Bosons with density-assisted hopping on the Union Jack lattice at filling 1

Each site of the infinite Union Jack lattice (a square lattice of A sites, with a B site in every square joined to its corners) holds any number of bosons, n = b†b. An A site (1/2 of all) has 4 square bonds and 4 diagonal bonds, and a B site has 4 diagonal bonds.
H = −Σ_square K_ij − ¼ Σ_diagonal K_ij + Σ u_i, with K_ij = b_i†b_j + 0.05b_i†(n_i + n_j)b_j + h.c. and u = (5/2)n(n − 1).
Bound e, the lowest energy per site at mean density ⟨n⟩ = 1.

Bounds and percentage ranges are rounded outwards (lower ends down, upper ends up). Gaps and other percentages come from the printed numbers.

Anderson's bound writes H as a sum of overlapping cluster Hamiltonians h, each at least its lowest level. A chemical potential handles the density: replacing u by v = u + 0.7n shifts e by 0.7. Each h conserves N = Σ n, so small N can be diagonalized (levels at or near the minimum are rounded down, to certified floors). For the tail of large N, h is bounded by a sum of one-site floors, since K_ij ≤ κ_i + κ_j with κ = 0.95n + 0.1n².
A square bond has h = −K₁₂ + 0.2(v₁ + v₂). On |1, 1⟩, |2, 0⟩ (symmetrized) it is [0.28, −2.1; −2.1, 1.28]. For N = 0…4 the lowest levels are 0, −0.86, −1.379, −1.5155, −1.265. For whole n the floor is 0.4n² − 1.31n ≥ 0.7n − 2.43 on each end, so h ≥ 0.7N − 4.86, which is at least −1.36 from N = 5 on.
A diagonal bond, from A to B, has h = −¼K₁₂ + 0.05v₁ + ¼v₂. On |0, 2⟩, |1, 1⟩, |2, 0⟩ it is [1.6, −0.2625√2, 0; −0.2625√2, 0.21, −0.2625√2; 0, −0.2625√2, 0.32]. For N = 0…4 the lowest levels are 0, −0.155, −0.1573, 0.027, 0.405. For whole n the floor is 0.1n² − 0.3275n ≥ 0.6n − 2.1375 on A and 0.6n² − 0.6875n ≥ 0.6n − 0.6875 on B, so h ≥ 0.6N − 2.825, which is at least 0.175 from N = 5 on.
So e ≥ −0.7 − 1.5155 + 2 × (−0.1573) ≥ −2.531.

Trial states bound e from above. The best Gutzwiller product of one-site states that was found has probabilities P(0), P(1), … ≈ 0.144, 0.455, 0.313, 0.078, 0.009, 0.001, <0.001, … with |⟨b⟩| = 1.12 on A, and 0.400, 0.556, 0.043, 0.001, <0.001, … with |⟨b⟩| = 0.70 on B. From its unrounded amplitudes, on-site energy 1.6352 and hopping −3.6309 give e ≤ −1.995. Products of clusters of 2 and 1 sites, holding 1/4 of the square bonds, give −2.001. Those of 3 and 1 sites, holding 1/3 of the square bonds, give −2.003. Those of 4 and 1 sites, holding 1/2 of the square bonds, give −2.007.

In the table, a cluster's bonds first have equal weights within a class, each with its share of its ends. Then each u, n and bond gets its own weight. The chemical potential is optimized for every entry. Sectors up to the listed N (lower for a row's smaller clusters) are certified one by one, on symmetric states, which hold the lowest level by Perron–Frobenius. A star is all the bonds at one site. An asterisk means that the tail's floor is reached, so a higher N could do better. Gaps from the reweighted bounds to −2.007 are relative to T = 3.63, the size of the hopping energy in the cluster product.
clusters | sites | N ≤ | states in the largest sector | e ≥ (equal) | e ≥ (reweighted) | gap | seconds
bonds | 2, 2 | 24 | 25 | −2.529 | −2.459* | 12% | 0.3
triangles | 3 | 8 | 25 | −2.329 | −2.329 | 8.9% | 0.08
two triangles on one bond | 4, 4 | 10 | 161 | −2.274 | −2.239 | 6.4% | 0.5
stars | 9, 5 | 27 | 151832 | −2.157 | −2.120* | 3.1% | 150

For the stars, leaving the weights of n, of u or of the bonds unoptimized gives −2.128, −2.140 or −2.138. With all weights free, also making equivalent sites agree on every P(n) up to n = 4 adds nothing visible. Thus −2.120 ≤ e ≤ −2.007, and the Gutzwiller bound is too high by 0.33% to 3.5% of T.

With the hopping scaled by s, using reweighted two triangles on one bond:
s | e ≥ | Gutzwiller e ≤ | its largest |⟨b⟩|
1/4 | −0.163 | −0.029 | 0.61
1/2 | −0.650 | −0.466 | 0.92
3/4 | −1.361 | −1.150 | 1.04
5/4 | −3.227 | −2.951 | 1.18
As e is concave in s, the true hopping energy at s = 1 is at least (−3.227 + 2.007)/0.25 = −4.88 and at most (−2.007 + 0.65)/0.5 = −2.714.